Magnetization steps of spins 1/2 on a ring of 16

All 16 sites have spin s = 1/2. H = Σ J Sᵢ·Sⱼ over 16 bonds:
J = 1 on 1–2, 1–16, 2–3, 3–4, 4–5, 5–6, 6–7, 7–8, 8–9, 9–10, 10–11, 11–12, 12–13, 13–14, 14–15, 15–16
Bound the lowest energy E(S) of each total spin. With M the total Sᶻ, which M are provably the ground state's in H − hM?

Bounds on E(S) are rounded outwards (lower ones down, upper ones up). Gaps, steps and percentages come from the printed numbers.

The polarized state has E(8) = 16×0.25 = 4. A magnon Σ uᵢS⁻ᵢ lowers this by ε if εuᵢ = Σⱼ J sⱼ(uᵢ − uⱼ). Here Σⱼ J sⱼ is 1 on every site, which leads to ε(ε − 1)²(ε − 2)(ε² − 2ε + 1/2)²(ε⁴ − 4ε³ + 5ε² − 2ε + 1/8)² = 0. The largest ε is 2. Magnons are bosons whose hard cores and SᶻSᶻ repulsion (J > 0) only raise the energy, so E(8 − k) ≥ 4 − 2k, and ε is the saturation field. A mode with this ε has u = 1 on {1,3,5,7,9,11,13,15} and −1 on {2,4,6,8,10,12,14,16}.

For S = 3, split H − 2M into solvable pieces and their symmetry images, whose minima add up to a lower bound. S(A) sums the spins on the sites A, and a ⊗ b → c gives the sizes of two spins and of their sum. M′ is a piece's own M:
  S₁·S₂ − M′ is least at 1/2 ⊗ 1/2 → 0: −0.75 − 1×0 = −0.75 [16 images]
The pieces' fields total 2×1 = 2 on every site. The sum is −16×0.75 = −12, so at M = S, E(S) ≥ −12 + 2S.

A moment bound minimizes ⟨H⟩ requiring only ⟨O†O⟩ ≥ 0 for spin polynomials O of a given degree (at degree 3, scalars and vectors on connected sites), and that S² acts as S(S+1) in the moments used. From degree 2 it also uses two facts about a sector's lowest state: ⟨[H, Sᵢ·Sⱼ×Sₖ]⟩ = 0, and ⟨[O, [H, O]]⟩ ≥ 0 for O = Σ c Sᵢ·Sⱼ. At S = 3 the sizes are 8 (<0.1 s), 220 (0.3 s) and 283 (0.4 s) moments. Certified bounds on E(S), with the pieces retuned for each S:
S | multiplets | magnons ≥ | pieces ≥ | degree 1 ≥ | degree 2 ≥ | degree 3 ≥ | trial ≤
7 | 15 | 2.000 | 2.000 | −5.001 | 1.999 | 1.999 | 2.000
6 | 104 | 0.000 | 0.000 | −6.751 | −0.130 | −0.012 | 0.044
5 | 440 | −2.000 | −2.000 | −8.251 | −2.028 | −1.911 | −1.815
4 | 1260 | −4.000 | −4.000 | −9.501 | −3.750 | −3.631 | −3.512
3 | 2548 | −6.000 | −6.000 | −10.501 | −5.232 | −5.089 | −4.974
2 | 3640 | −8.000 | −8.000 | −11.251 | −6.319 | −6.211 | −6.122
1 | 3432 | −10.000 | −8.000 | −11.751 | −6.948 | −6.903 | −6.872
0 | 1430 | −12.000 | −8.000 | −12.001 | −7.147 | −7.143 | −7.142

Relative to the spectrum's width, about 4 + 7.142 = 11.142, the worst gaps to the trial energies are 44% for magnons (at S = 0), 17% for pieces (at S = 2), 63% for degree 1 (at S = 7), 2.3% for degree 2 (at S = 3) and 1.1% for degree 3 (at S = 4).

M = S is lowest wherever its trial energy − hS is below the lower bound − hS′ of every other spin S′. That proves these steps below saturation:
  M = 0 between h = 0 and −6.903 + 7.142 = 0.239
  M = 1 between h = −6.872 + 7.143 = 0.271 and −6.211 + 6.872 = 0.661
  M = 2 between h = −6.122 + 6.903 = 0.781 and −5.089 + 6.122 = 1.033
  M = 3 between h = −4.974 + 6.211 = 1.237 and −3.631 + 4.974 = 1.343
  M = 4 between h = −3.512 + 5.089 = 1.577 and −1.911 + 3.512 = 1.601
  M = 6 between h = 0.044 + 1.911 = 1.955 and 2 − 0.044 = 1.956
The widest of these, at 1/8 of the full M, spans 20% of the saturation field. The table leaves M = 5 and 7 undecided. The graph is bipartite, so Lieb–Mattis gives S = 0 at h = 0 without any numerics.